Lowest level of a dodecomino with attractive walls

· · A B ·
· C D E F
· G H I ·
J K L · ·

In the union of these 12 unit squares, a particle has the energy ∫|∇ψ|² + ∮αψ², so that ∂ψ/∂n + αψ = 0 on the boundary. Here α = −2 on every wall. Bound the lowest eigenvalue λ, in the continuum. Where is the coarse lower bound's slack?

Bounds are rounded outwards (lower ones down, upper ones up). Gaps come from the printed bounds.

A constant ψ gives λ ≤ (−2×18)/12 = −3. Along a straight run of squares, the energy per unit probability is at least the lowest level of an interval with the same length and end coefficients.

direction | runs | length | α at the ends | level ≥
along x | AB | 2 | −2, −2 | −4.266
along x | CDEF | 4 | −2, −2 | −4.006
along x | GHI, JKL | 3 | −2, −2 | −4.039
along y | ADHL | 4 | −2, −2 | −4.006
along y | BEI, CGK | 3 | −2, −2 | −4.039
along y | F, J | 1 | −2, −2 | −5.757

No square's two runs are cheaper than J's, so slicing gives λ ≥ −9.796.

From above, try a piecewise bilinear ψ with these corner values:

 ·  ·  0  0  0  ·
 ·  0  0  0  0  0
 ·  0  0  0  0  0
16  1  0  0  0  ·
16  2  0  0  ·  ·

Summed over A to L, ∫|∇ψ|² = (0 + 0 + 0 + 0 + 0 + 0 + 4 + 0 + 0 + 1264 + 16 + 0)/6 = 214 and ∫ψ² = (0 + 0 + 0 + 0 + 0 + 0 + 4 + 0 + 0 + 3388 + 28 + 0)/36 = 95. The integral of ψ² is 446 where α = −2. So λ ≤ −678/95 ≤ −7.136.

Hersch's method gives each shared edge its own number p, and adds p∫ψ² over that edge to the energy on one side and −p∫ψ² on the other, which changes nothing in total. Each square then separates into intervals with these Robin coefficients at their ends (α at walls), and λ is at least the lowest square's level. The table gives each interval's two coefficients and its ground state, with rounded constants and coordinates measured within the square, and adds up the exact levels, each rounded down.

square | x ends: ground state | y ends: ground state | level ≥
A | (−2, 1.1): cosh(2.02(1−x) + 0.61) | (−1.9, −2): cosh(2.36y − 1.1) | −4.084 − 5.570 = −9.654
B | (−1.1, −2): cosh(2.17x − 0.56) | (−1.5, −2): cosh(2.24y − 0.81) | −4.697 − 5.026 = −9.723
C | (−2, 2.6): sinh(1.99(1−x) + 1.0) | (−2, −2): cosh(2.40y − 1.2) | −3.961 − 5.757 = −9.718
D | (−2.6, 1.5): cosh(2.61(1−x) + 0.66) | (−1.7, 1.9): sinh(1.69(1−y) + 1.4) | −6.800 − 2.868 = −9.668
E | (−1.5, −2.3): cosh(2.45x − 0.71) | (−1.8, 1.5): cosh(1.81(1−y) + 1.2) | −5.993 − 3.273 = −9.266
F | (2.3, −2): sinh(1.99x + 1.3) | (−2, −2): cosh(2.40y − 1.2) | −3.980 − 5.757 = −9.737
G | (−2, 1.8): cosh(2.00(1−x) + 1.5) | (−2.3, 2): cosh(2.30(1−y) + 1.3) | −4.016 − 5.305 = −9.321
H | (−1.8, 1.9): sinh(1.80(1−x) + 1.8) | (−2.5, 1.7): cosh(2.51(1−y) + 0.83) | −3.231 − 6.282 = −9.513
I | (−1.9, −2): cosh(2.36x − 1.1) | (−2, 1.8): cosh(2.00(1−y) + 1.5) | −5.570 − 4.016 = −9.586
J | (−2, 2.3): sinh(1.99(1−x) + 1.3) | (−2, −2): cosh(2.40y − 1.2) | −3.980 − 5.757 = −9.737
K | (−2.3, 2): cosh(2.30(1−x) + 1.3) | (−2, 2.3): sinh(1.99(1−y) + 1.3) | −5.305 − 3.980 = −9.285
L | (−2, −2): cosh(2.40x − 1.2) | (−2, 2.5): sinh(1.99(1−y) + 1.1) | −5.757 − 3.967 = −9.724

Hence λ ≥ −9.737, set by F and J. Subdividing tightens this. Each row below uses the optimal p on its grid for the lower bound, and Rayleigh–Ritz with piecewise biquadratic functions for the upper one. Graded parts grow as 1:3:5:… from both ends.

parts per side | numbers p | functions | lower | upper | gap/(−upper) | time
1 | 15 | 67 | −9.730 | −9.618 | 1.2% | 9 ms
2 equal | 78 | 229 | −9.712 | −9.688 | 0.25% | 20 ms
4 graded | 348 | 841 | −9.7043 | −9.6993 | 0.052% | 50 ms
8 graded | 1464 | 3217 | −9.70220 | −9.70122 | 0.010% | 0.3 s
16 graded | 6000 | 12577 | −9.70162 | −9.70138 | 0.0025% | 0.8 s

With undivided squares, the best p makes all 12 levels equal, and their Lagrange multipliers act as probabilities. On the best trial state the 12 inequalities have a total slack of −9.70138 − (−9.730) ≈ 0.029. The shares, uncertified, are:

square | multiplier | trial probability | slack
J | 98.7% | 98.8% | 40.0%
K | 1.3% | 1.1% | 55.2%
G | <0.1% | 0.1% | 4.8%
the other nine together | <0.1% | <0.1% | <0.1%